Delsarte–Yudin bounds for 43 axes on ℝP² with the flat-topped repulsion exp(−(r/0.5)⁸)

N = 43 undirected axes in ℝ³ act as classical particles. Two at an angle θ have the distance r = sin θ. The energy E sums exp(−(r/0.5)⁸) over all 903 pairs, and E₀ is its minimum. Particles may coincide.

Bounds are rounded outwards (lower ones down, upper ones up). Gaps and the slack on the trial come from the printed bounds.

Write exp(−(r/0.5)⁸) as f(t), with t = cos²θ. The zonal polynomials of ℝP² are P₁ = (3t − 1)/2, P₂ = (35t² − 30t + 3)/8, P₃ = (231t³ − 315t² + 105t − 5)/16, P₄ = (6435t⁴ − 12012t³ + 6930t² − 1260t + 35)/128, P₅ = (46189t⁵ − 109395t⁴ + 90090t³ − 30030t² + 3465t − 63)/256, … By the addition theorem, each structure factor S_k = 1 + (2/43) Σ_pairs P_k(t) is a sum of squares. For h = Σ c_k P_k,
E = 924.5 c₀ − 21.5 h(1) + Σ_pairs (f − h) + 21.5 Σ_(k≥1) c_k S_k,
so E₀ ≥ 924.5 c₀ − 21.5 h(1) if h ≤ f and c₁, c₂, … ≥ 0. Numerically f = 0.121 + 0.492 P₁ + 0.511 P₂ + 0.214 P₃ − 0.121 P₄ − 0.245 P₅ − 0.133 P₆ + … The negative P₄ term rules out h = f.

Linear programs find h, and interval arithmetic proves h ≤ f. The dual optimum (uncertified) gives a particle w partners at each contact point t, and its first negative S_k shows the least degree worth trying next. Up to degree 1 nothing beats h = 0 noticeably.
degree | t (w) with w ≥ 0.01 | f(t) | lower bound | next S_k ≤ −0.002 (k ≤ 30) | seconds
2 | 0 (18.6), 0.57 (23.4) | <10⁻¹², 0.0002 | 0.07 | S₃ = −12 | 0.04
3 | 0.1 (26.1), 0.655 (15), 1 (0.89) | <10⁻¹², 0.027, 1 | 27.8 | S₄ = −5.8 | 0.04
4 | 0 (8.5), 0.169 (18.2), 0.638 (13.7), 1 (1.5) | <10⁻¹², <10⁻¹², 0.012, 1 | 35.58 | S₇ = −5.7 | 0.05
7 | 0.032 (13.5), 0.205 (13.4), 0.638 (13.5), 1 (1.5) | <10⁻¹², <10⁻¹², 0.012, 1 | 36.07 | S₈ = −2.9 | 0.05
9 | 0 (4.9), 0.089 (14.9), 0.263 (7.3), 0.636 (13.4), 1 (1.5) | <10⁻¹², <10⁻¹², <10⁻¹², 0.011, 1 | 36.42 | S₁₁ = −0.63 | 0.06
12 | 0.002 (5.3), 0.092 (14.6), 0.266 (7.1), 0.636 (13.4), 1 (1.5) | <10⁻¹², <10⁻¹², <10⁻¹², 0.011, 1 | 36.43 | S₂₆ = −0.61 | 0.07
26 | 0 (2.7), …, 0.223 (0.1), 0.266 (7), 0.636 (13.4), 1 (1.5) | <10⁻¹², …, <10⁻¹², <10⁻¹², 0.011, 1 | 36.43 | – | 0.1

The best of 300 descents puts the particles on 16 sites, to within r = 0.02: 11 sites holding 3 and 5 sites holding 2. Between sites t runs from 0.023 to 0.646. Its S_k start 0.074, 0.040, 0.076, 0.10, 11, 1.4. Its verified energy gives 36.43 ≤ E₀ ≤ 39.76. Relative to the upper bound, the gap is 100% at degree 2, 30% at 3, 11% at 4, 9.3% at 7, 8.4% at 9, 8.4% at 12 and 8.4% at 26.

A short certificate is exactly
h = 0.0619 + 0.275 P₁ + 0.343 P₂ + 0.237 P₃ + 0.077 P₄ + 0.006 P₇,
with h ≤ f proved on 15 subintervals. It has h(1) = 0.9999 against f(1) = 1, so E₀ ≥ 35.72. Its slack on the trial is 4.04. From unrounded values, the S_k supply 32.1% of that, including S₁ (10.9%), S₂ (7.3%), S₃ (9.6%) and S₄ (4.1%). The table shares out the rest, assigning the trial's pairs to the nearest local minimum of f − h.
t | P₁, P₂, P₃, P₄, P₇ | f | h | pairs | share of slack
0.036 | −0.446, 0.246, −0.101, −0.015, 0.197 | <10⁻¹² | −0.0004 | 433 | 7.8%
0.207 | −0.19, −0.214, 0.33, −0.184, −0.187 | <10⁻¹² | −0.0006 | 102 | 1.7%
0.638 | 0.457, −0.237, −0.39, −0.01, −0.176 | 0.0123 | 0.0121 | 330 | 58.3%
1 | 1, 1, 1, 1, 1 | 1.0000 | 0.9999 | 38 | 0.1%

The same h gives E₀ ≥ 0.03095N² − 0.49995N for every N.
N | lower | trial's sites × occupancy | upper
41 | 31.52 | 9×3 + 7×2 | 35.69
42 | 33.59 | 1×4 + 8×3 + 7×2 | 38.61
43 | 35.72 | 11×3 + 5×2 | 39.76
44 | 37.92 | 1×4 + 10×3 + 5×2 | 42.80
45 | 40.17 | 1×4 + 11×3 + 4×2 | 44.92

Must particles come close? If all pairs have r ≥ r₀, h ≤ f is only needed there, and degree 30 gives E ≥ 36.53 for r₀ = 0.02, E ≥ 37.28 for r₀ = 0.05 and E ≥ 40.85 for r₀ = 0.1. The last exceeds the upper bound, so every ground state has a pair with r < 0.1.